Lehmann's bounds on two ¹A₁ levels of He₂H₃⁵⁺ (centred tetrahedron, R = 1.5 bohr)

Two electrons move in the continuum around fixed nuclei: He(2), H(1), H(2) and H(3) form a regular tetrahedron, at a distance R from He(1) at its centre, where R = 1.5. In atomic units Ĥ = h₁ + h₂ + 1/r₁₂, with h = −∇²/2 − 2/r_He(1) − 2/r_He(2) − 1/r_H(1) − 1/r_H(2) − 1/r_H(3). Energies omit the nuclear repulsion, 3·2/1.5 + 4/1.5 + 3·1/2.4495 + 3·2/2.4495 ≈ 10.341. The point group is C3v, with He(1) at (0, 0, 0.21), He(2) at (0, 0, −1.29) and H(1) at (1.41, 0, 0.71) and the others placed by symmetry. In the sector ¹A₁ (totally symmetric), the levels are E₀ ≤ E₁ ≤ …, with each multiplet counted once. Enclose the lowest few together.

Energy bounds are rounded outwards (lower ones and ρ down, upper ones up), and certified gaps are rounded up. The height above E₀ and its percentage come from the printed bounds.

The states of h below −1.19 are counted by the eigenvalues above 1 of its Birman–Schwinger kernel. Expanding that in 1925 Sturmians, with a bound on the rest, shows that eigenvalue number 28 is at most 0.975, so there are only 27: 10×a₁ + 8×e + a₂. Gaussian orbitals |i⟩ approximate those, and 2×a₁ + e more allow for correlation. Bounds on their residuals prove h ≥ Σ eᵢ|i⟩⟨i| − 1.19(1 − P), where P projects on all 31. These are the main ones used below, with their radius about the centre of charge, their mean inverse distance from each kind of centre (which shows where they sit) and their e:

orbital | √⟨r²⟩ | ⟨1/r_He(1)⟩ | ⟨1/r_He(2)⟩ | ⟨1/r_H(1)⟩ | e
1a₁ | 0.889 | 1.88 | 0.88 | 0.63 | −5.401
2a₁ | 1.39 | 0.95 | 1.85 | 0.48 | −4.322
3a₁ | 1.83 | 0.95 | 0.49 | 0.67 | −2.985
4a₁ | 1.8 | 0.72 | 0.70 | 0.53 | −2.499
5a₁ | 2.7 | 0.50 | 0.68 | 0.35 | −2.026

Without repulsion a configuration has its bare energy, the sum of its e. A state with an electron outside P is only known to lie above −5.401 − 1.19 = −6.591, a ceiling on every bound from these orbitals. Bazley's projection restores part of the repulsion: by Cauchy–Schwarz, 1/r₁₂ is at least the operator that is (Q r₁₂ Q)⁻¹ on a set Q of configurations and 0 elsewhere, so that replacement lowers every level.

Alone in Q, a configuration is lifted by 1/⟨r₁₂⟩, which is less than its true ⟨1/r₁₂⟩, while the others stay at their bare energies. The lowest few are:

sector | configuration | bare | ⟨r₁₂⟩ | bare + 1/⟨r₁₂⟩ | ⟨1/r₁₂⟩
¹A₁ | (1a₁)² | −5.401 − 5.401 = −10.802 | 1.133 | −9.92 | 1.19
¹A₁ | 1a₁ 2a₁ | −5.401 − 4.322 = −9.723 | 1.280 | −8.94 | 1.07
¹A₁ | (2a₁)² | −4.322 − 4.322 = −8.644 | 1.356 | −7.91 | 1.10
¹A₁ | 1a₁ 3a₁ | −5.401 − 2.985 = −8.386 | 1.839 | −7.84 | 0.806
¹A₁ | 1a₁ 4a₁ | −5.401 − 2.499 = −7.900 | 1.869 | −7.36 | 0.700
¹A₁ | 1a₁ 5a₁ | −5.401 − 2.026 = −7.427 | 2.619 | −7.05 | 0.518
¹A₁ | 2a₁ 3a₁ | −4.322 − 2.985 = −7.307 | 2.287 | −6.87 | 0.573

That projection supplies a ρ ≤ Eₙ. Take the lowest n Ritz functions ψ of K correlated Gaussians, with upper bounds λ and residuals r = (Ĥ − λ)ψ. If their matrix of (Ĥ − x)(Ĥ − ρ) has k negative eigenvalues, then at least k levels lie between x and ρ, so Eₙ₋ₖ > x. That is Lehmann's bound. Even with half its kinetic energy, h is certified to stay above −8. So with T the electrons' kinetic energy and any s > 0, Ĥ + c ≥ (T + s)/2 for c = 16 + s/2. Dividing the product by Ĥ + c gives a weighted bound, in which (ρ + c)μ takes the place of ‖r‖² when x is near λ, for a certified μ ≥ 2⟨r|(T + s)⁻¹|r⟩. For comparison, "one by one" estimates the gap from applying that to single functions from the top down, each taking as its ρ the better of the result for the level above and Bazley's bound on it.

¹A₁ has 12·13/2 (a₁⊗a₁) + 9·10/2 (e⊗e) + 1·2/2 (a₂⊗a₂) = 124 configurations. With Q made from the lowest orbitals:

orbitals | size of Q | E₀ ≥ | E₁ ≥ | E₂ ≥
1 | 1 | −9.920 | −9.723 | −8.644
2 | 3 | −9.898 | −8.902 | −8.386
4 | 4 | −9.888 | −8.899 | −8.386
5 | 7 | −9.853 | −8.893 | −7.900
8 | 13 | −9.850 | −8.881 | −7.821
13 | 25 | −9.843 | −8.858 | −7.807
19 | 49 | −9.837 | −8.854 | −7.796
27 | 92 | −9.834 | −8.845 | −7.789
28 | 103 | −9.826 | −8.844 | −7.777
31 | 124 | −9.815 | −8.828 | −7.762

Take n = 2, ρ = −7.762, s = 5 and c = 18.5. In brackets is each Ritz value's gap to its weighted lower bound, with both rounded outwards:

K | λ₀ | λ₁ | seconds
8 | −9.689 (0.499) | −8.658 (1.244) | 0.7
16 | −9.730 (0.163) | −8.718 (0.494) | 1.5
32 | −9.742 (0.040) | −8.739 (0.111) | 3.7
64 | −9.7449 (0.0062) | −8.743 (0.021) | 12
128 | −9.74537 (0.00078) | −8.7440 (0.0024) | 47
256 | −9.74542 (0.00012) | −8.74414 (0.00036) | 180

At K = 256, the certified gaps compare with the estimates from the matrix's diagonal alone:

level | ‖r‖²/(ρ − λ) | unweighted gap | μ(ρ + c)/(ρ − λ) | weighted gap | one by one
E₀ | 0.191/1.98342 ≈ 0.096 | 0.097 | 2.01×10⁻⁵·10.738/1.98342 ≈ 0.00011 | 0.00012 | 0.00020
E₁ | 0.224/0.98214 ≈ 0.23 | 0.23 | 3.18×10⁻⁵·10.738/0.98214 ≈ 0.00035 | 0.00036 | 0.00035

level | leading configurations (uncertified) | best enclosure | height above E₀
E₀ | (1a₁)² 93% | [−9.74554, −9.74542] | —
E₁ | 1a₁ 2a₁ 90% | [−8.74450, −8.74414] | [1.00092, 1.00140] (±0.024%)